Levels of the one-dimensional well e^(−x²) + 3e^(−4x²), from integrals of the potential

On the whole line, H = −d²/dx² − g v(x), with v = e^(−x²) + 3e^(−4x²). Write its levels as −κ², with κ₁ > κ₂ > …. Bound κ₁ for g = 0.2, 0.6, 1.5, 3, 5 and 15, using only integrals of v and its derivatives. Relative errors are in brackets.

Bounds are rounded outwards (lower ones down, upper ones up). Percentages come from the printed numbers.

The Faddeev–Zakharov trace identities say that Σκ = I₁ + m₀, Σκ³ = I₃ − 3m₂, Σκ⁵ = I₅ + 5m₄ and Σκ⁷ = I₇ − 7m₆. The I are the Korteweg–de Vries integrals below, and mₙ = −∫₀^∞ kⁿ ln|t(k)| dk/π, where t is the transmission amplitude. Since |t| ≤ 1, the mₙ are moments of a positive measure, and dropping them gives bounds that alternate in direction.

Here v′ = −2x e^(−x²) − 24x e^(−4x²) and v″ = (4x² − 2)e^(−x²) + (192x² − 24)e^(−4x²). Over the whole line, and enclosed in interval arithmetic,
∫v = 5√π/2 ≈ 4.431135
∫v² = (24√5 + 55√2)√π/20 ≈ 11.64922
∫v³ = (9 + 3√6/2 + 29√3/6)√π ≈ 37.30273
∫v⁴ = (37765 + 3120√7 + 9828√10 + 15120√13)√π/1820 ≈ 128.1762
∫v′² = (96√5 + 475√2)√π/50 ≈ 31.42256
∫vv′² = (16 + 3√6/2 + 110√3/9)√π ≈ 72.39365
∫v″² = 109.5√2 √π + 9.216√5 √π ≈ 311.00182

I₁ = (1/4)∫gv ≈ 1.107784g
I₃ = (3/16)∫g²v² ≈ 2.184229g²
I₅ = (5/32)∫(g³v³ − g²v′²/2) ≈ 5.828552g³ − 2.454887g²
I₇ = (35/256)∫(g⁴v⁴ − 2g³vv′² + g²v″²/5) ≈ 17.52409g⁴ − 19.79514g³ + 8.503956g²

For g ≤ 1.5 there is exactly one level: I₁ > 0 requires one, a wall at x = 0 removes at most one, and a validated node count finds none on either side of it. So κ₁ lies above I₁ and I₅^(1/5) (if I₅ > 0), and below I₃^(1/3) and I₇^(1/7). Cauchy–Schwarz does better: m₂² ≤ m₀m₄ raises the lower bound, and m₄² ≤ m₂m₆ lowers the upper one. Errors are measured from the middle of the node count's interval.
- g = 0.2: the four integrals are about 0.221557, 0.0873692, −0.0515671 and 0.209836. So κ₁ is above 0.221 (40%), and below 0.444 (21%) and 0.801 (119%). Cauchy–Schwarz leaves 0.269 (27%) to 0.414 (13%), and node counting gives 0.3664 < κ₁ < 0.3665.
- g = 0.6: the four integrals are about 0.664670, 0.786322, 0.375208 and 1.05680. So κ₁ is above 0.664 (25%) and 0.821 (7.3%), and below 0.923 (4.3%) and 1.008 (14%). Cauchy–Schwarz leaves 0.853 (3.6%) to 0.898 (1.4%), and node counting gives 0.8852 < κ₁ < 0.8853.
- g = 1.5: the four integrals are about 1.66168, 4.91452, 14.1479 and 41.0410. So κ₁ is above 1.661 (2.3%) and 1.69878 (0.032%), and below 1.70018 (0.051%) and 1.70005 (0.043%). Cauchy–Schwarz leaves 1.69883 (0.029%) to 1.69945 (0.0079%), and node counting gives 1.699316 < κ₁ < 1.699317.

With any number of levels, κ₁³ ≤ I₃, κ₁⁷ ≤ I₇ and κ₁² ≥ I₅/I₃. If κ₁³ has to exceed I₃/2, then κ₁⁵ + (I₃ − κ₁³)^(5/3) ≥ I₅ is stronger.
- g = 3: the four integrals are about 3.32335, 19.6581, 135.277 and 961.518. So κ₁ is below 2.699 (1.2%) and 2.66770 (0.020%), and above 2.623 (1.7%) and 2.6661 (0.040%). As I₁ exceeds the best upper bound, there are at least two levels. Node counting gives 2.667168 < κ₁ < 2.667169, and numerically κ ≈ 2.6672 and 0.85192, whose cubes make up 99.7% of I₃.
- g = 5: the four integrals are about 5.53892, 54.6057, 667.197 and 8690.76. So κ₁ is below 3.80 (4.1%) and 3.6537 (0.11%), and above 3.49 (4.4%) and 3.64950 (0.0048%). As I₁ exceeds the best upper bound, there are at least two levels. Node counting gives 3.649676 < κ₁ < 3.649678, and numerically κ ≈ 3.6497, 1.8150 and 0.13498, whose cubes make up 99.98% of I₃.
- g = 15: the four integrals are about 16.6168, 491.452, 19119.0 and 822262. So κ₁ is below 7.90 (15%) and 7.00 (1.6%), and above 6.23 (9.5%). As I₁ exceeds twice the best upper bound, there are at least three levels. Node counting gives 6.887 < κ₁ < 6.888, and numerically κ ≈ 6.8877, 5.0468, 3.2002 and 1.4991, whose cubes make up all but at most 0.01% of I₃.